Handy–Bessis bounds for the potential −6x⁴ − 25x² on −1 < x < 1

A particle is held in −1 < x < 1 by hard walls, where ψ = 0. It has H = ½p² + V, with V = −6x⁴ − 25x² and ħ = m = 1. Bound the lowest level, E₀.

Bounds, including derived ones, are rounded outwards (lower ones down, upper ones up). Widths and widening factors come from the printed numbers.

The lowest state has no node, so μₜ = ∫xᵗψ dx are the moments of a positive measure. For a test function h, (H − E)h = R with
  R = −0.5h″ + (−6x⁴ − 25x² − E)h.
At E = E₀, ∫Rψ dx = −σh(−1) − σh(1), where σ = 0.5|ψ′| at x = 1. Taking h = xᵗ for even t gives
  −6μₜ₊₄ − 25μₜ₊₂ − Eμₜ − 0.5t(t − 1)μₜ₋₂ + 2σ = 0
With μ₀ = 1, in terms of E, μ₂ and μ₄,
  σ = 0.5E + 12.5μ₂ + 3μ₄
  μ₆ = (−1 + E + 25μ₂ − Eμ₂ − 19μ₄)/6
  μ₈ = (25 − 19E − 511μ₂ + 25Eμ₂ + 511μ₄ − 6Eμ₄)/36
  μ₁₀ = (−625 + 517E − 6E² + 13675μ₂ − 775Eμ₂ + 6E²μ₂ − 13099μ₄ + 264Eμ₄)/216
  μ₁₂ = (16633 − 13867E + 264E² − 361675μ₂ + 23449Eμ₂ − 300E²μ₂ + 347923μ₄ − 9666Eμ₄ + 36E²μ₄)/1296

Their Hankel matrix must be positive, also when weighted by 1 − x². For instance,
  μ₂μ₆ − μ₄² = (−μ₂ + Eμ₂ + 25μ₂² − Eμ₂² − 19μ₂μ₄ − 6μ₄²)/6 ≥ 0
  μ₄μ₈ − μ₆² = (−1 + 2E − E² + 50μ₂ − 52Eμ₂ + 2E²μ₂ − 13μ₄ + 19Eμ₄ − 625μ₂² + 50Eμ₂² − E²μ₂² + 439μ₂μ₄ − 13Eμ₂μ₄ + 150μ₄² − 6Eμ₄²)/36 ≥ 0
Where that fails, some h has R > 0 and is not negative at a wall, which the integral above forbids at E₀. At E = −5.7,
  h = x⁸ − 2.1x⁶ + 0.46x⁴ + 0.53x² + 0.1105
  h″ = 56x⁶ − 63x⁴ + 5.52x² + 1.06
  R = −6x¹² − 12.4x¹⁰ + 55.44x⁸ − 54.65x⁶ + 20.209x⁴ − 2.5015x² + 0.09985
R is positive for −1 < x < 1, with minimum 0.0021 at x ≈ ±0.304. As h > 0 too, the local energy E + R/h exceeds E, and E₀ > −5.7 (Barta).
At E = −5.43,
  h = −x¹² + 3.6x¹⁰ − 2.7x⁸ − 1.47x⁶ + 0.04x⁴ + 1.291x² + 0.2391
  h″ = −132x¹⁰ + 324x⁸ − 151.2x⁶ − 44.1x⁴ + 0.48x² + 2.582
  R = 6x¹⁶ + 3.4x¹⁴ − 79.23x¹² + 161.868x¹⁰ − 140.151x⁸ + 58.8719x⁶ − 11.4424x⁴ + 0.79263x² + 0.007313
R is positive for −1 < x < 1, with minimum 9.8×10⁻⁴ at x ≈ ±0.473. Also h > 0, so E₀ > −5.43.
At E = −5,
  h = −x⁸ + 2.05x⁶ − 0.5x⁴ − 0.46x² − 0.089
  h″ = −56x⁶ + 61.5x⁴ − 6x² − 0.92
  R = 6x¹² + 12.7x¹⁰ − 53.25x⁸ + 53.51x⁶ − 21.216x⁴ + 2.925x² + 0.015
R is positive for −1 < x < 1, with minimum 0.0065 at x ≈ ±0.633. Here h(1) = 0.001, and h changes sign just inside the walls. Kept only where h < 0, so that hR < 0, the test function is a trial state of energy below E, so E₀ < −5.
At E = −5.37,
  h = x¹² − 3.7x¹⁰ + 2.7x⁸ + 1.74x⁶ − 0.03x⁴ − 1.447x² − 0.2627
  h″ = 132x¹⁰ − 333x⁸ + 151.2x⁶ + 52.2x⁴ − 0.36x² − 2.894
  R = −6x¹⁶ − 2.8x¹⁴ + 81.67x¹² − 163.809x¹⁰ + 137.679x⁸ − 56.8242x⁶ + 11.4901x⁴ − 1.02289x² + 0.036301
R is positive for −1 < x < 1, with minimum 0.0017 at x ≈ ±0.615. Here h(1) = 0.0003, and h changes sign just inside the walls, so E₀ < −5.37.
The table has the best bounds found as more moments are used, each with an exactly checked h. Diagonalization guides the search for E. The interval's width is relative to the first excitation energy, E₁ − E₀ ≈ 0.521.

moments up to | largest parity block | E₀ | width | seconds
x⁴ | 2 | ≥ −31.15 | — | 0.05
x⁶ | 2 | ≥ −19.02 | — | 0.05
x⁸ | 3 | [−7.69, 1.23] | 17 | 0.06
x¹⁰ | 3 | [−7.36, −2.35] | 9.6 | 0.06
x¹² | 4 | [−5.65, −5.15] | 0.96 | 0.05
x¹⁴ | 4 | [−5.60, −5.27] | 0.63 | 0.07
x¹⁶ | 5 | [−5.421, −5.380] | 0.079 | 0.08
x²⁰ | 6 | [−5.3987, −5.3974] | 0.0025 | 0.09
x²⁴ | 7 | [−5.398132, −5.398113] | 3.6×10⁻⁵ | 0.1
x²⁸ | 8 | [−5.39812107, −5.39812091] | 3.1×10⁻⁷ | 0.1

With moments up to x¹⁴: leaving out the matrix weighted by 1 − x² widens the interval to [−5.94, −5.27], by a factor of 2.0.

Let E* be the lowest level for odd states. With test functions x h,
  R = −0.5h″ − x⁻¹h′ + (−6x⁴ − 25x² − E)h
  −6μₜ₊₄ − 25μₜ₊₂ − Eμₜ − 0.5t(t + 1)μₜ₋₂ + 2σ = 0
  σ = 0.5E + 12.5μ₂ + 3μ₄
  μ₆ = (−3 + E + 25μ₂ − Eμ₂ − 19μ₄)/6
  μ₈ = (75 − 19E − 535μ₂ + 25Eμ₂ + 511μ₄ − 6Eμ₄)/36
At E = −5,
  h = −x¹⁰ + 6x⁸ − 7.5x⁶ − x⁴ + 2.072x² + 1.4282
  h′ = −10x⁹ + 48x⁷ − 45x⁵ − 4x³ + 4.144x
  h″ = −90x⁸ + 336x⁶ − 225x⁴ − 12x² + 4.144
  R = 6x¹⁴ − 11x¹² − 110x¹⁰ + 278.5x⁸ − 240.932x⁶ + 92.1308x⁴ − 15.345x² + 0.925
R is positive for −1 < x < 1, with minimum 0.0036 at x ≈ ±0.733. Also h > 0, so E* > −5.
At E = −4.7,
  h = −x⁸ + 1.3x⁶ + 0.97x⁴ − 0.83x² − 0.4397
  h′ = −8x⁷ + 7.8x⁵ + 3.88x³ − 1.66x
  h″ = −56x⁶ + 39x⁴ + 11.64x² − 1.66
  R = 6x¹² + 17.2x¹⁰ − 43.02x⁸ + 22.84x⁶ + 0.6472x⁴ − 2.6085x² + 0.42341
R is positive for −1 < x < 1, with minimum 0.0043 at x ≈ ±0.864. Here h(1) = 0.0003, and h changes sign just inside the walls, so E* < −4.7.
Moments up to x²⁸ put E* in [−4.876723785, −4.876723730], and E* − E₀ in [0.521397125, 0.521397340].